Twelve s and d bosons between the U(5) and SU(3) limits: the lowest L = 4 level

In the interacting boson model of a nucleus, twelve bosons occupy one s and five d states. With n_d the number of d bosons, d̃_m = (−1)^m d_(−m) and T_k = [d† × d̃] coupled to rank k,
H = 95 n_d − Q·Q − 2 T₃·T₃, Q = d†s + s†d̃ − (√7/2) T₂,
in units of the quadrupole strength. Bound E, the lowest energy with angular momentum L = 4.

After allowing for any numerical error, bounds are rounded outwards (lower ones down, upper ones up), and gaps come from the printed numbers. In the pair matrices, diagonal elements are rounded down, and the others away from zero.

Q is a generator of SU(3), and Q·Q = C/2 − 3L(L + 1)/8, with the Casimir C = λ² + μ² + λμ + 3λ + 3μ. Also T₃·T₃ = τ(τ + 3)/2 − L(L + 1)/10, with τ the d bosons' seniority. So at L = 4, H = f − 0.5 C, with f = 95 n_d − τ(τ + 3) + 11.5, and E is at least the sum of the parts' minima. This L allows τ = 2, 3, 4, 5, 6, … with n_d = τ, τ + 2, …, and f is least at n_d = 2, τ = 2. With C ≤ 24·27 (at λ = 24, μ = 0), E ≥ 191.5 − 324 ≥ −132.50.

H is also a sum over 66 pairs, once one-body terms are shared among 11 partners. On the pair states (s², d²) of spin 0, (sd, d²) of spin 2 and d² of spin 4, the pair Hamiltonian, rounded so that its lowest eigenvalues can only fall, is [−0.9091, −4.4722; −4.4722, 18.3636], [5.6772, 3.7417; 3.7417, 13.8136] and 14.8636, with lowest eigenvalues ≥ −1.8963, 4.2181 and 14.8636. So E ≥ 66·(−1.8963) ≥ −125.16. Fixing ⟨L·L⟩ = 20 gives −57.76. That optimum is no state, since its unrounded moments give ⟨|d†s − s†d̃|²⟩ ≈ −6.0 and ⟨T₃·T₃⟩ ≈ −0.61.

Squares of one-body operators can't be negative, so they can be subtracted from H first, as can any multiple of L·L − 20, which vanishes in this sector. The best choice, rounded, is O₁†·O₁ + 1.65 (L·L − 20), with O₁ = −0.3 d†s + 2.2 s†d̃ + 0.1 (√7/2) T₂. The pair matrices become [−0.491, −1.5206; −1.5206, 35.9454], [−0.1353, 3.3862; 3.3862, 21.5379] and −0.5296, with lowest eigenvalues ≥ −0.5544, −0.6521 and −0.5296. So E ≥ 66·(−0.6521) ≥ −43.04. Unrounded, the bound is −36.32. Reoptimized, it falls to −56.28 without the squares of rank 2, while any other one kind can be left out to these digits.

The lowest L = 4 states of the three symmetry limits, and diagonalization (297 states), give upper bounds. The relaxations' moments are uncertified.
source | bound on E | ⟨n_d⟩ | ⟨n_d²⟩ | ⟨Q·Q⟩ | ⟨T₃·T₃⟩
U(5) vibrator | ≤ 87.51 | 2.00 | 4.00 | 96.50 | 3.00
O(6) γ-soft rotor | ≤ 303.27 | 5.46 | 32.85 | 209.58 | 3.00
SU(3) rotor | ≤ 406.14 | 7.80 | 63.54 | 316.50 | 9.05
diagonalization | ≤ 68.86 | 2.27 | 5.60 | 140.17 | 3.42
with squares (20 ms) | ≥ −36.32 | 0.51 | 5.15 | 82.31 | 1.00
pairs and L·L (20 ms) | ≥ −57.76 | 0.72 | 8.65 | 127.46 | −0.61
So −36.32 ≤ E ≤ 68.86, with the lower bound from the unrounded squares, which aren't printed. Relative to the quadrupole energy 140.17, the gaps are 144% for the separate Casimirs, 90% for pairs with ⟨L·L⟩ fixed and 75% with squares. Those last two fix only the mean of L·L, and mixing 1/30 of the true L = 24 level into the L = 0 one meets that at the energy (1/30)·981.00 + (29/30)·(−68.98) ≈ −33.98, which no positivity condition could exclude.

Two lower bounds and the upper bound, for even L up to 8:
L | Casimirs | with squares | E ≤
0 | −324.00 | −69.06 | −68.98
2 | −229.55 | −59.36 | −0.98
4 | −132.50 | −36.32 | 68.86
6 | −32.85 | 0.11 | 141.67
8 | 69.40 | 49.88 | 218.05
E(2) − E(0) lies between 9.62 and 68.08, and the ratio [E(4) − E(0)]/[E(2) − E(0)] between 0.48 and 14.33.